Is there a bond in the 5gδ state of an electron and the charges 1.2 and 1?

An electron in ℝ³ has H = −½Δ − 1.2/r_A − 1/r_B in atomic units, with A and B fixed R apart. In ξ = (r_A+r_B)/R and η = (r_B−r_A)/R, the level that becomes 5g in the united atom, 5gδ, has axial angular momentum m = 2, no node in ξ and 2 nodes in η. With its energy E(R), does W = E + 1.2/R have a well, or dip under its limit at infinite R?

Bounds are rounded outwards (lower ones down, upper ones up), with the well's depth rounded down and distances after "good to" up. The percentage comes from the printed numbers.

3dδ, 4fδ and 5gδ never cross, so at large R they end at −2/25 (n = 3 on A), −1/18 (n = 3 on B) and −9/200 (n = 4 on A), 5gδ with parabolic numbers n₁ = 0, n₂ = 1. There W ≈ −0.04500 + 1/(5R) − 5/R² + 50/R³ (uncertified), which repels at long range through the charges 1 and 0.2 of the fragments.

With E = −2p²/R², 2r_Ar_B(H−E) is the sum of X = −∂(ξ²−1)∂ + 4/(ξ²−1) + p²(ξ²−1) − 2.2Rξ on ξ > 1 and Y = −∂(1−η²)∂ + 4/(1−η²) + p²(1−η²) − 0.2Rη on |η| < 1. X's lowest eigenvalue α and Y's third β grow with p and cancel at the level, so 5gδ lies above a trial energy exactly when α + β > 0 there. On Laguerre and Legendre series, X and Y are diagonal plus a sum of squares. Dropping the squares beyond a cut gives exact floors under α and β, and zeroing the coefficients beyond it gives ceilings.
An uncertified scan of the curve suggests three distances, and their energies the trial value W = −0.0433, where p² = 0.6R + 0.02165R²:
R = 20, p² ≈ 20.660: α ≥ −30 and β ≥ 32, so α + β ≥ 2.
R = 30, p² ≈ 37.485: α ≤ −43.84 and β ≤ 43.76, so α + β ≤ −0.08.
R = 40, p² ≈ 58.640: α ≥ −57.71 and β ≥ 57.80, so α + β ≥ 0.09.
So W is under −0.0433 at 30 but above it at 20 and 40, and has a minimum between. Shorter cuts at N Laguerre and L Legendre terms show how many that takes:
N | L | W(20) ≥ | W(30) ≤ | W(40) ≥ | well? | time
2 | 4 | −0.05353 | −0.03941 | −0.11089 | undecided | 8 ms
2 | 6 | −0.03730 | −0.04299 | −0.05356 | undecided | 8 ms
2 | 8 | −0.03587 | −0.04334 | −0.04545 | undecided | 9 ms
3 | 10 | −0.03492 | −0.04343 | −0.04325 | yes | 10 ms
3 | 12 | −0.03492 | −0.04343 | −0.04321 | yes | 10 ms

Closer triples narrow it. W(32) is at least 0.00016 under W(30) and 1.0×10⁻⁵ under W(34). W(32.8) is at least 6.5×10⁻⁷ under W(32.6) and 7.4×10⁻⁷ under W(33). W(32.79) is at least 2.1×10⁻⁹ under W(32.78) and 1.3×10⁻⁹ under W(32.8). So a minimum lies within 0.01 of 32.79, where W ≤ −0.043613.

Here are more enclosures along 5gδ. The kinetic energy T, and W's slope, which the virial theorem gives as −(W+T)/R from unrounded values, are uncertified.
R | E | W + 9/200 | T | slope
20 | [−0.09491, −0.09490] | [0.01009, 0.01010] | 0.0754 | −0.0020
26 | [−0.08824, −0.08823] | [0.00291, 0.00293] | 0.0571 | −0.00058
32 | [−0.08111, −0.08110] | [0.00139, 0.00140] | 0.0446 | −3.1×10⁻⁵
41 | [−0.07241, −0.07240] | [0.00185, 0.00187] | 0.0407 | 5.9×10⁻⁵
51.6 | [−0.06614, −0.06613] | [0.00211, 0.00213] | 0.0429 | 4×10⁻⁸
82 | [−0.05788, −0.05787] | [0.00175, 0.00177] | 0.0443 | −1.3×10⁻⁵

To cover the gaps between these points, note that the product RE falls as R grows, with slope −T. So a floor under E at R keeps W ≥ −0.0442 inwards as far as (RE + 1.2)/(−0.0442):
E(51.6) ≥ −0.0662 gives RW ≥ −2.21592, good to 50.2.
E(50.2) ≥ −0.0668 gives RW ≥ −2.15336, good to 48.8.
E(48.8) ≥ −0.0675 gives RW ≥ −2.094, good to 47.4.
E(47.4) ≥ −0.0683 gives RW ≥ −2.03742, good to 46.1.
E(46.1) ≥ −0.069 gives RW ≥ −1.9809, good to 44.9.
E(44.9) ≥ −0.0697 gives RW ≥ −1.92953, good to 43.7.
E(43.7) ≥ −0.0705 gives RW ≥ −1.88085, good to 42.6.
E(42.6) ≥ −0.0713 gives RW ≥ −1.83738, good to 41.6.
E(41.6) ≥ −0.072 gives RW ≥ −1.7952, good to 40.62.
E(40.62) ≥ −0.0728 gives RW ≥ −1.757136, good to 39.76.
In all, 40 steps reach 0, the shortest 0.42 long at R = 32.6. W ≥ −0.04375 takes 91 steps (0.8 s). W ≥ −0.04363 takes 261 steps (2.3 s).

So the least W for R ≤ 51.6 is in [−0.04363, −0.043613], a gap of 2.3% of the depth 0.000731 that comes next. Leaving the well outwards costs at least 0.000731 hartree, as W(51.6) ≥ −0.042882. Its bottom is at least 0.0013 above −9/200, so this well is only metastable.